Temple's bound with a proved gap for a 12-site piece of the triangular lattice in the Hubbard model

The sites, with one orbital each, lie on a triangular grid:

   1
 2   3   4   5   6
       7       8   9
        10  11  12

The 18 nearest-neighbour bonds are 1–2–3–4–5–6, 8–9, 10–11–12, 1–3, 3–7, 4–7, 5–8, 6–8, 6–9, 7–10, 8–11, 8–12 and 9–12. The Hamiltonian is H = −t Σ hᵢⱼ + Σ εᵢnᵢ + U Σ nᵢ↑nᵢ↓, where hᵢⱼ = Σσ (c†ᵢσ cⱼσ + h.c.) hops along a bond. Here t = −1 and U = 2, so energies are in units of |t|. The site energy εᵢ is 2 on site 7, and 0 elsewhere.

With four electrons and total spin 0, this finite lattice model has 1,716 multiplets, with energies E₀ ≤ E₁ ≤ …. We bound E₀ from both sides, using only products of the Hamiltonian with vectors.

Bounds are rounded outwards: lower ones (including Temple's ρ) down, and upper ones (the mean energies) up. Differences and percentages come from the printed numbers.

Temple's inequality says that a state with mean energy m and variance σ² gives E₀ ≥ m − σ²/(ρ − m), provided that m < ρ ≤ E₁. It follows from ⟨(H − E₀)(H − ρ)⟩ ≥ 0. A Ritz value for E₁ is an upper bound, so it can't serve as ρ. But the repulsion is positive, so no level Eⱼ falls as U grows, and at U = 0 all are known. The one-electron levels are −2.0891, −1.6892, −1.5437, −1.1469, −1, −0.8227, 0.0887, 0.4105, 1.3747, 1.7575, 3.1392 and 3.5209. Listing their occupations from the lowest up, the free singlets begin:

level | occupations | energy
E₀ | 22 | −7.5566
E₁ | 211 | −7.4111
E₂ | 202 | −7.2656
E₃ | 2101 | −7.0143
E₄ | 121 | −7.0112
E₅ | 2011 | −6.8688

The free E₁ gives ρ = −7.412, but at U = 2 the best trial state has m = −6.955790, which is above it. So start from E₅ ≥ −6.869 and raise U in steps, with the start and the steps planned from the numerical low spectrum up to the final U. Eⱼ ≥ x means that at most j levels lie below x, so finding i of them in a window under x leaves at most j − i below the window, there and at all larger U. Residuals verify each value to 10⁻⁴ (0.04 s in all, without the planning).

U | known | eigenvalues found below that | conclusion
0.25 | E₅ ≥ −6.869 | −6.8774, −6.9015 | E₃ ≥ −6.902
0.7 | E₃ ≥ −6.902 | −6.9111 | E₂ ≥ −6.912
1.95 | E₂ ≥ −6.912 | −6.9225 | E₁ ≥ −6.923

So ρ = −6.923 is valid at U = 2, whereas such a chain from E₂ or E₃ is estimated to end near −7.27 or −7.03. The trial states are Lanczos vectors grown from the free ground singlet, which has Σ⟨nᵢ↑nᵢ↓⟩ = 2×0.0020 + 0.1107 + 0.0792 + 0.0772 + 0.0026 + 0.0007 + 0.0307 + 0.0299 + 0.0243 + 0.1015 + 0.0137 = 0.4745, and so m ≈ −7.5566 + 2×0.4745. The tridiagonal matrix begins with −6.61, −0.58, 0.09, 3.42, 4.84 on its diagonal and 1.16, 2.96, 4.21, 5.58 beside it. Lehmann's bound is Temple's for the vector of the same Krylov space that makes it highest. Widths are shares of the 0.349 that m gains in all.

Lanczos steps | m ≥ E₀ | σ² | ρ − m | Temple | width | Lehmann | width
0 | −6.607 | 1.35 | −0.316 | no bound | – | no bound | –
1 | −6.823 | 0.293 | −0.100 | no bound | – | no bound | –
2 | −6.874 | 0.160 | −0.049 | no bound | – | no bound | –
3 | −6.897 | 0.0940 | −0.026 | no bound | – | no bound | –
4 | −6.909 | 0.0431 | −0.014 | no bound | – | no bound | –
6 | −6.919 | 0.0149 | −0.004 | no bound | – | no bound | –
8 | −6.922 | 0.00437 | −0.001 | no bound | – | no bound | –
10 | −6.923 | 0.00225 | 0.000 | no bound | – | no bound | –
12 | −6.924518 | 0.00285 | 0.001518 | −8.81 | 540% | −7.46 | 153%
15 | −6.92736 | 0.00908 | 0.00436 | −9.01 | 597% | −7.13 | 58%
20 | −6.9502 | 0.0157 | 0.0272 | −7.53 | 166% | −7.010 | 17%
25 | −6.95552 | 0.000904 | 0.03252 | −6.984 | 8.2% | −6.9646 | 2.6%
30 | −6.95577 | 0.000045 | 0.03277 | −6.9572 | 0.41% | −6.95630 | 0.15%
40 | −6.955790 | 0.00000014 | 0.032790 | −6.955795 | 0.0014% | −6.955793 | 0.00086%

Taking E₀ ≈ −6.955790, after 25 steps the upper bound is off by 0.00027 and Temple's by 0.028. The inequality allows the admixed states to sit at ρ, 0.0328 above E₀, while their typical excitation energy σ²/(m − E₀) is 0.000904/0.00027 ≈ 3.3. The numerical E₁ ≈ −6.913 in place of ρ would narrow Temple's last bracket by a factor of 1.30. Temple's last bound is −6.955795, and Lehmann's best gives −6.955793 ≤ E₀ ≤ −6.955790. This singlet is nondegenerate, with the next at least 0.032790 higher.